Free energy of a mixed-spin Heisenberg cluster of seven sites

Quantum spins a, b, d, e, f, g of size 1 and c of size 1/2 have H = ΣJ S·S′ = a·b + a·c + a·d + b·d + b·f + c·d + c·f + c·g + e·f. With ħ and Boltzmann's constant 1, bound F = −T ln Z at T = 2.

Bounds are rounded outwards (lower ones down, upper ones up), and the gaps between them come from the printed numbers.

There are 3⁶ × 2 = 1458 states. With X = S(S + 1) = 2 and 3/4, the means mₙ of Hⁿ over them are m₁ = 0, m₂ = ΣJ²XX′/3 = (5×2² + 4×(3/4)×2)/3 = 26/3 and, with two triangles, abd and acd, m₃ = (2/3)ΣΠ(JX) − ΣJ³XX′/6 = (2/3)(8 + 3) − 26/6 = 3. Exact integer traces give the next ones as 401/2, 17305/108, 156065/24, 3162607/432.

Adding angular momenta, (a·b + a·d + b·d) ≥ −3, c·(a + d + g) ≥ −2 and f·(b + c + e) ≥ −7/2, so H ≥ −17/2. Parallel spins give the ceiling 7.

Z/1458 is the mean over the spectrum of φ(x) = exp(−(1/2)x), whose derivatives alternate in sign. A Gauss, Radau or Lobatto rule replaces the spectrum by a few weighted nodes with the same first K moments. It fixes none, one or both of those two ends as nodes, and the others are the roots of an orthogonal polynomial. By Hermite's remainder it overestimates Z if it has a node at −17/2, and otherwise underestimates it.
K = 2: Radau gives (104/971) φ(−17/2) + (867/971) φ(52/51) ≈ 7.509 + 0.536, so F ≥ −18.740.
   Radau gives (147/173) φ(−26/21) + (26/173) φ(7) ≈ 1.5780 + 0.0045, so F ≤ −15.487.
K = 3: Lobatto gives 0.050944 φ(−17/2) + 0.84902 φ(−96/305) + 0.10004 φ(7) ≈ 3.571 + 0.994 + 0.003, so F ≥ −17.608.
   Gauss, from the roots of 78x² − 27x − 676, gives 0.5293 φ(−2.776) + 0.4707 φ(3.122) ≈ 2.121 + 0.099, so F ≤ −16.164.
K = 4: Radau, from the roots of 5189x² − 11309x − 35272, gives 0.02225844 φ(−17/2) + 0.6439188 φ(−1.736051) + 0.33382 φ(3.9155) ≈ 1.56044 + 1.53395 + 0.04713, so F ≥ −16.860.
   Radau, from the roots of 5914x² + 13621x − 31856, gives 0.33669 φ(−3.7425) + 0.60840 φ(1.4393) + 0.054911 φ(7) ≈ 2.187 + 0.296 + 0.002, so F ≤ −16.390.
K = 5: Lobatto, from the roots of x² + 0.60432x − 5.9213, gives 0.01158 φ(−17/2) + 0.45583 φ(−2.7542) + 0.4895 φ(2.150) + 0.04306 φ(7) ≈ 0.812 + 1.807 + 0.167 + 0.001, so F ≥ −16.620.
   Gauss, from the roots of x³ − 0.52133x² − 22.954x + 1.5182, gives 0.2021 φ(−4.572) + 0.62223 φ(0.06605) + 0.17564 φ(5.027) ≈ 1.988 + 0.602 + 0.014, so F ≤ −16.483.
K = 6: Radau, from the roots of x³ − 2.66218x² − 18.2884x + 16.0705, gives 0.006302 φ(−17/2) + 0.3052 φ(−3.619) + 0.5599 φ(0.8120) + 0.1286 φ(5.469) ≈ 0.442 + 1.864 + 0.373 + 0.008, so F ≥ −16.547.
   Radau, from the roots of x³ + 2.9866x² − 14.875x − 17.378, gives 0.1243 φ(−5.203) + 0.5411 φ(−1.029) + 0.3033 φ(3.246) + 0.03128 φ(7) ≈ 1.676 + 0.905 + 0.060 + 0.001, so F ≤ −16.512.

Twenty traces took 0.9 s. Gaps are relative to −T ln 1458 − F, which is 1.95 at the last row's midpoint, and K = 11 is skipped.
K | F ≥ | F ≤ | gap
6 | −16.547 | −16.512 | 1.8%
7 | −16.5283 | −16.5208 | 0.38%
8 | −16.5242 | −16.5227 | 0.077%
9 | −16.52339 | −16.52312 | 0.014%
10 | −16.523232 | −16.523191 | 0.0021%
12 | −16.52320518 | −16.52320433 | 4.4×10⁻⁵%
For the lower bound at K = 6, the bond-by-bond floor −14 gives −16.623, and the floor −7.36 from a certified diagonalization gives −16.537.

The susceptibility has χT = tr M²e^(−H/T)/Z, with M = ΣSᶻ. The same rules bound that trace, on the spectrum weighted by M², and it is divided by the opposite bound on Z. The mean of M² over all states is ΣX/3 = 17/4, that of M²H is (2/9)ΣJXX′ = 52/9, and higher powers of H give 835/18, 17581/108, 837013/648, 7902343/1296. With K = 12:
T | F ≥ | F ≤ | χT ≥ | χT ≤
8 | −58.811 | −58.810 | 3.601 | 3.602
4 | −30.179 | −30.178 | 3.089 | 3.090
2 | −16.524 | −16.523 | 2.382 | 2.383
1 | −10.623 | −10.621 | 1.680 | 1.684
1/2 | −8.51 | −8.42 | 0.99 | 1.47